Hydrogen in a hemisphere with a harmonic potential: local-energy bounds

In atomic units, H = −½∇² − 1/r + 0.0002r² acts in the 3D continuum region r < 8, z > 0, with ψ = 0 at r = 8 and ψ = 0 on the flat part of the boundary. Bound E, the lowest level with the angular factor cos θ, from both sides. Levels are counted within that sector.

Bounds, including intermediate ones, are rounded outwards (lower ones down, upper ones up). Gaps and shortfalls come from the printed numbers.

The term 0.0002r² is at least 0. Removing the wall at r = 8 lowers every level, to the Coulomb level n = 1 + 1 = 2, so E ≥ −1²/(2·2²) = −0.1250. A share 0.89 of the kinetic energy holds −1/r above its level n = 2, −0.125/0.89. The other 0.11 sees the empty cavity, whose lowest level exceeds 0.1577, so E ≥ 0.11·0.1577 − 0.125/0.89 ≥ −0.1232. The tangent 1/r ≤ (35/32)/r² + 8/35 turns the empty cavity's Bessel order 3/2 into 1/4. That function's first positive zero exceeds 2.78, so E ≥ 2.78²/128 − 8/35 ≥ −0.1682.

The angular factor is an eigenfunction of the angular Laplacian with eigenvalue −2. Put r = 8x and write the radial function as r f(x). On 0 < x < 1,
  Hf = [−625x f″ − 2500f′ − (10000 − 1024x³)f]/(80000x).
The boundary condition is f(1) = 0. If f > 0 inside, E lies between the extremes of the local energy e = Hf/f (Barta). For e to stay finite, f needs f′(0) = −4f(0) (the cusp) and f″(1) = −4f′(1).

For f = a₀ + a₁x + a₂x² + a₃x³ that means 4a₀ + a₁ = 0, a₀ + a₁ + a₂ + a₃ = 0 and 2a₁ + 5a₂ + 9a₃ = 0, so f = 4 − 16x + 19x² − 7x³ = (1 − x)(4 − 12x + 7x²). It has a zero between 0 and 1/2, since f(1/2) = −1/8, and gives no bound.

Degree 7 allows:
  f = (1 − x)(14 − 42x + 65x² − 65x³ + 43x⁴ − 17x⁵ + 3x⁶) = 14 − 56x + 107x² − 130x³ + 108x⁴ − 60x⁵ + 20x⁶ − 3x⁷,
  f′ = −56 + 214x − 390x² + 432x³ − 300x⁴ + 120x⁵ − 21x⁶,
  f″ = 214 − 780x + 1296x² − 1200x³ + 600x⁴ − 126x⁵,
  80000x·Hf = −108750x + 392500x² − 575664x³ + 362656x⁴ + 34568x⁵ − 201870x⁶ + 140592x⁷ − 61440x⁸ + 20480x⁹ − 3072x¹⁰,
  e = (−54375 + 141875x − 145957x² + 35371x³ + 52655x⁴ − 48280x⁵ + 22016x⁶ − 8704x⁷ + 1536x⁸)/(560000 − 1680000x + 2600000x² − 2600000x³ + 1720000x⁴ − 680000x⁵ + 120000x⁶).
Expand both polynomials in x^j(1 − x)^(8 − j):
j | numerator | denominator | ratio
0 | −54375 | 560000 | −0.09710
1 | −293125 | 2800000 | −0.10469
2 | −675332 | 6520000 | −0.10358
3 | −905996 | 9080000 | −0.09978
4 | −800470 | 8120000 | −0.09858
5 | −482465 | 4760000 | −0.10136
6 | −185664 | 1800000 | −0.10315
7 | −39654 | 400000 | −0.09914
8 | −3863 | 40000 | −0.09658
The denominators are positive, so f has no other zero and e is a weighted mean of the ratios. Rows 1 and 8, rounded outwards, prove −0.10469 ≤ E ≤ −0.09657. Subdivision sharpens that to −0.10197 ≤ E ≤ −0.09657, with e least near x = 0.28.

Degree 9 does better:
  f = (1 − x)(141 − 423x + 662x² − 707x³ + 575x⁴ − 366x⁵ + 174x⁶ − 54x⁷ + 8x⁸) = 141 − 564x + 1085x² − 1369x³ + 1282x⁴ − 941x⁵ + 540x⁶ − 228x⁷ + 62x⁸ − 8x⁹,
  f′ = −564 + 2170x − 4107x² + 5128x³ − 4705x⁴ + 3240x⁵ − 1596x⁶ + 496x⁷ − 72x⁸,
  f″ = 2170 − 8214x + 15384x² − 18820x³ + 16200x⁴ − 9576x⁵ + 3472x⁶ − 576x⁷,
  80000x·Hf = −1141250x + 4551250x² − 8600616x³ + 10127464x⁴ − 7703960x⁵ + 3173144x⁶ + 182768x⁷ − 1043584x⁸ + 632960x⁹ − 233472x¹⁰ + 63488x¹¹ − 8192x¹²,
  e = (−570625 + 1705000x − 2595308x² + 2468424x³ − 1383556x⁴ + 203016x⁵ + 294400x⁶ − 227392x⁷ + 89088x⁸ − 27648x⁹ + 4096x¹⁰)/(5640000 − 16920000x + 26480000x² − 28280000x³ + 23000000x⁴ − 14640000x⁵ + 6960000x⁶ − 2160000x⁷ + 320000x⁸).
Expand both polynomials in x^j(1 − x)^(10 − j):
j | numerator | denominator | ratio
0 | −570625 | 5640000 | −0.101175
1 | −4001250 | 39480000 | −0.101349
2 | −12928433 | 128000000 | −0.101003
3 | −25389040 | 251240000 | −0.101055
4 | −33384462 | 329600000 | −0.101288
5 | −30566164 | 301720000 | −0.101306
6 | −19721830 | 195040000 | −0.101117
7 | −8888160 | 87880000 | −0.101140
8 | −2679713 | 26440000 | −0.101351
9 | −485050 | 4800000 | −0.101052
10 | −40505 | 400000 | −0.101263
Rows 8 and 2 prove −0.101351 ≤ E ≤ −0.101003. Subdivision sharpens that to −0.101263 ≤ E ≤ −0.101154, with e least at x = 1.

The next level in the sector is Δ ≈ 0.263 higher. Polynomials fitted to flatten e about a numerical solution's energy, checked exactly, give:
degree | lower | upper | gap/Δ | seconds
5 | −0.127 | −0.065 | 0.24 | 0.006
7 | −0.1021 | −0.1003 | 0.0068 | 0.01
9 | −0.101196 | −0.101167 | 1.1e-4 | 0.01
11 | −0.10118196 | −0.10118162 | 1.3e-6 | 0.02
14 | −0.10118179019 | −0.10118178991 | 1.1e-9 | 0.03

At E ≈ −0.1012 the eigenfunction's series begins 1 − 4x + 7.70x² − 9.72x³ + 9.17x⁴ − 6.98x⁵, and f/141 begins 1 − 4x + 7.70x² − 9.71x³ + 9.09x⁴ − 6.67x⁵. The printed f of degree 9 has ⟨r⟩ ≈ 3.799, against 3.799 for the eigenfunction (both uncertified). Its bounds are 4.1e-4 Δ apart, while its mean energy is only 3.1e-9 Δ above E (from unrounded values). The comparison bounds fall short of the best upper bound by 0.091 Δ (free atom), 0.084 Δ (shared kinetic energy) and 0.25 Δ (inverse-square tangent).

The sector's lowest level of H + g/r is concave in g, with slope ⟨1/r⟩. Local-energy bounds put it above −0.0709 at g = 0.1, above −0.1328 at g = −0.1 and below −0.1011 at g = 0. The two chords give 0.302 ≤ ⟨1/r⟩ ≤ 0.317.